Density-matrix bounds for triplet CoC⁺ as its bond stretches, (12e, 10o)

The bond length is set to r = 1.4, 1.6, 1.9, 2.3, 2.7, 3.2 and 4 Å. At each point H is the Coulomb Hamiltonian of 12 electrons in the 10 natural orbitals of a ³A₁ CASSCF/cc-pVDZ solution, with 10 inner orbitals (6 a₁, 2 b₁, 2 b₂) kept full. This finite model is defined by its integrals in double precision, and its lower bounds say nothing about the continuum.

Orbitals at 1.6 Å (C2v labels; main atomic weights):
1 (a₂): Co 3dδ
2 (a₁): σ on C; C 2s 87%
3 (a₁): σ; Co 3d 71%, C 2p 20%
4 (b₁), 5 (b₂): π; Co 3d 74%, C 2p 25%
6 (a₁): σ; C 2p 58%, Co 4s 24%
7 (a₁): Co 3dδ
8 (b₁), 9 (b₂): π*; C 2p 72%, Co 3d 24%
10 (a₁): σ*; Co 4s 53%, C 2p 17%, non-valence 20%

E(r) is H's lowest triplet eigenvalue, in millihartree (mEh) from −1418.646 hartree. The correlation energy will mean its depth below Φ, the high-spin determinant of these orbitals with most weight in that state (or the lowest, where none has any). How do the lower bounds hold up along this path, and what do they prove about its shape?

Energy bounds are rounded outwards (lower ones down, upper ones up). The gaps and percentages that follow come from the printed numbers.

⟨H⟩ is linear in the one- and two-electron density matrices (the moments), so its minimum under conditions that every state obeys is a lower bound, here certified in interval arithmetic. The minimizing moments are called the optimum. With annihilators a, occupations n = a†a and their total N, ⟨B†B⟩ ≥ 0 for any linear combination B of monomials aa (D), a†a† (Q) or a†a (G). For aaa (T1) or a†aa (T2), the three-electron terms cancel in ⟨B†B + BB†⟩ ≥ 0. T2′ is ⟨B†B + CC†⟩ ≥ 0, where C is of type a†aa and B adds single annihilators to it. The moments are averaged over the triplet (Ψ's below, too), and obey the sum rules ⟨S²⟩ = 2 and ⟨X(N − 12)⟩ = 0 for X = 1 or a†a.

Full CI gives the trial state Ψ (³A₁), which is numerically exact, so the gaps below are the lower bounds' own slack.
r | natural occupations | weight of Φ | correlation energy | E ≤
1.4 Å | 2.00 1.98 1.93 1.89 1.89 1.02 1.00 0.12 0.12 0.06 | 0.84 | 269 | −252.10
1.6 Å | 1.99 1.98 1.90 1.83 1.83 1.04 1.01 0.18 0.18 0.06 | 0.77 | 298 | −298.23
1.9 Å | 1.99 1.97 1.81 1.70 1.70 1.11 1.01 0.31 0.31 0.09 | 0.59 | 360 | −282.2
2.3 Å | 1.96 1.88 1.65 1.55 1.55 1.08 1.07 0.48 0.48 0.33 | 0.17 | 450 | −256.38
2.7 Å | 1.96 1.83 1.83 1.53 1.19 1.17 1.00 0.98 0.47 0.05 | 0.08 | 504 | −247.50
3.2 Å | 1.96 1.83 1.83 1.35 1.17 1.17 1.00 1.00 0.65 0.05 | 0.01 | 608 | −237.71
4 Å | 1.96 1.83 1.83 1.18 1.17 1.14 1.00 1.00 0.86 0.04 | < 0.01 | 287 | −229.53
At 1.9 Å, 2.3 Å, 2.7 Å, 3.2 Å and 4 Å, Φ is a poor reference. It may lie well above the Hartree–Fock determinant, which would make the relative gaps there look smaller.

Lower bounds, with each gap as a share of the correlation energy:
r | DQ | DQG | DQG+T1 | DQG+T1+T2′
1.4 Å | −3598 (1244%) | −311.9 (22%) | −295.6 (16%) | −260.93 (3.3%)
1.6 Å | −4022 (1250%) | −368.5 (24%) | −352.9 (18%) | −311.99 (4.6%)
1.9 Å | −4519 (1177%) | −363.2 (23%) | −350.3 (19%) | −305.3 (6.4%)
2.3 Å | −5131 (1083%) | −327.4 (16%) | −317.6 (14%) | −273.07 (3.7%)
2.7 Å | −5613 (1065%) | −299.9 (10%) | −291.7 (8.8%) | −256.78 (1.8%)
3.2 Å | −5974 (943%) | −288.0 (8.3%) | −280.9 (7.1%) | −248.34 (1.7%)
4 Å | −6371 (2140%) | −281.6 (18%) | −275.6 (16%) | −244.46 (5.2%)
mean seconds | 0.4 | 0.6 | 1.8 | 13

Next is the DQG optimum, uncertified. An eigenvalue is the least value of a condition's mean square over B with coefficients of norm 1 (– if above −10⁻⁵). At every point another triplet is so close that the optimum may resemble a mixture of states.
r | DQG gap | largest difference from Ψ's occupations | T1 eigenvalue | T2 eigenvalue | gap closed by T1
1.4 Å | 59.8 | 0.23 | −0.028 | −0.040 | 27%
1.6 Å | 70.27 | 0.23 | −0.035 | −0.061 | 22%
1.9 Å | 81.0 | 0.34 | −0.054 | −0.089 | 16%
2.3 Å | 71.02 | 0.36 | −0.059 | −0.11 | 14%
2.7 Å | 52.4 | 0.37 | −0.051 | −0.14 | 16%
3.2 Å | 50.29 | 0.38 | −0.075 | −0.15 | 14%
4 Å | 52.07 | 0.40 | −0.11 | −0.15 | 12%

At 1.6 Å, Ψ has the leading weights |2222211000⟩ 0.768, |2221111110⟩ 0.030, |2220211200⟩ 0.027 (digits are occupations of that point's natural orbitals, in order). The DQG optimum violates T2, for example on orbitals 3 [σ], 4 [π], 8 [π*] and 10 [σ*]. Take B₁ = a†₃↓a₁₀↑a₄↑ and B₂ = a†₁₀↓a₁₀↑a₈↑ (braces are anticommutators).
rounded mean of | Ψ | DQG
{B₁†, B₁} = (1−n₃↓)n₄↑n₁₀↑ + n₃↓(1−n₄↑)(1−n₁₀↑) = n₃↓ − n₃↓n₄↑ − n₃↓n₁₀↑ + n₄↑n₁₀↑ | 0.072 | 0.089
{B₂†, B₂} = n₈↑n₁₀↑(1−n₁₀↓) + (1−n₈↑)(1−n₁₀↑)n₁₀↓ | 0.021 | 0.001
{B₁†, B₂} = [n₁₀↑ + (1−n₁₀↑)]a†₄↑a†₁₀↓a₈↑a₃↓ = a†₄↑a†₁₀↓a₈↑a₃↓ | 0.022 | 0.030
In the last column the cross term's size exceeds the Cauchy–Schwarz limit √(0.089×0.001) = 0.009. For B = B₁ − 2B₂, ⟨B†B + BB†⟩ = 0.089 + 4×0.001 − 4×0.030 = −0.027, against 0.068 in Ψ. Alone, this 2×2 block gives E ≥ −368.0, closing 0.7% of the gap.

That optimum also violates T1, for example on orbitals 2 [σ on C], 4 [π] and 8 [π*]. Take B₁ = a₄↑a₂↓a₂↑ and B₂ = a₈↓a₈↑a₄↑.
rounded mean of | Ψ | DQG
{B₁†, B₁} = n₂↑n₂↓n₄↑ + (1−n₂↑)(1−n₂↓)(1−n₄↑) = 1 − n₂↑ − n₂↓ − n₄↑ + n₂↑n₂↓ + n₂↑n₄↑ + n₂↓n₄↑ | 0.901 | 0.893
{B₂†, B₂} = n₄↑n₈↑n₈↓ + (1−n₄↑)(1−n₈↑)(1−n₈↓) | 0.006 | −0.002
{B₁†, B₂} = [n₄↑ + (1−n₄↑)]a†₂↑a†₂↓a₈↓a₈↑ = a†₂↑a†₂↓a₈↓a₈↑ | −0.049 | −0.083
The last column's −0.002 for B₂ is already impossible, and the cross term makes it worse. For B = B₁ + 7B₂, ⟨B†B + BB†⟩ = 0.893 − 49×0.002 − 14×0.083 = −0.367, against 0.509 in Ψ. Alone, this 2×2 block gains next to nothing.

At 1.9 Å, where the DQG gap is largest in mEh, Ψ has the leading weights |2222211000⟩ 0.595, |2221211100⟩ 0.048, |2222111010⟩ 0.048. The DQG optimum violates T2, for example on orbitals 3 [σ], 4 [π], 8 [π*] and 10 [σ*]. Take B₁ = a†₃↓a₁₀↑a₄↑ and B₂ = a†₁₀↓a₁₀↑a₈↑.
rounded mean of | Ψ | DQG
{B₁†, B₁} = (1−n₃↓)n₄↑n₁₀↑ + n₃↓(1−n₄↑)(1−n₁₀↑) = n₃↓ − n₃↓n₄↑ − n₃↓n₁₀↑ + n₄↑n₁₀↑ | 0.117 | 0.125
{B₂†, B₂} = n₈↑n₁₀↑(1−n₁₀↓) + (1−n₈↑)(1−n₁₀↑)n₁₀↓ | 0.032 | −0.001
{B₁†, B₂} = [n₁₀↑ + (1−n₁₀↑)]a†₄↑a†₁₀↓a₈↑a₃↓ = a†₄↑a†₁₀↓a₈↑a₃↓ | 0.024 | 0.041
The last column's −0.001 for B₂ is already impossible, and the cross term makes it worse. For B = B₁ − 2B₂, ⟨B†B + BB†⟩ = 0.125 − 4×0.001 − 4×0.041 = −0.043, against 0.149 in Ψ. Alone, this 2×2 block gives E ≥ −362.7, closing 0.6% of the gap.

That optimum also violates T1, for example on orbitals 2 [σ on C], 3 [σ] and 10 [σ*]. For B = a₁₀↑a₃↑a₂↑, {B†, B} = n₂↑n₃↑n₁₀↑ + (1−n₂↑)(1−n₃↑)(1−n₁₀↑) = 1 − n₂↑ − n₃↑ − n₁₀↑ + n₂↑n₃↑ + n₂↑n₁₀↑ + n₃↑n₁₀↑ has the mean 0.009 in Ψ, but −0.010 in that optimum. Alone, this inequality gives E ≥ −362.9, closing 0.4% of the gap.

At 4 Å, Ψ has the leading weights |2221121100⟩ 0.266, |2221111110⟩ 0.222, |2221101120⟩ 0.171. The DQG optimum violates T1, for example on orbitals 4 [on Co], 6 [σ] and 9 [σ*]. For B = a₉↑a₆↑a₄↑, {B†, B} = n₄↑n₆↑n₉↑ + (1−n₄↑)(1−n₆↑)(1−n₉↑) = 1 − n₄↑ − n₆↑ − n₉↑ + n₄↑n₆↑ + n₄↑n₉↑ + n₆↑n₉↑ has the mean 0.085 in Ψ, but −0.032 in that optimum. Alone, this inequality gains next to nothing.

One point's lower bound and another's upper bound enclose E(4 Å) − E(1.6 Å), which the trial energies put at 68.7.
conditions | at least | at most | width over that
DQG | −281.6 − (−298.23) = 16.63 | −229.53 − (−368.5) = 138.97 | 178%
DQG+T1 | −275.6 − (−298.23) = 22.63 | −229.53 − (−352.9) = 123.37 | 147%
DQG+T1+T2′ | −244.46 − (−298.23) = 53.77 | −229.53 − (−311.99) = 82.46 | 42%
Even the last rung cannot show that 1.6 Å is lower than 1.9 Å.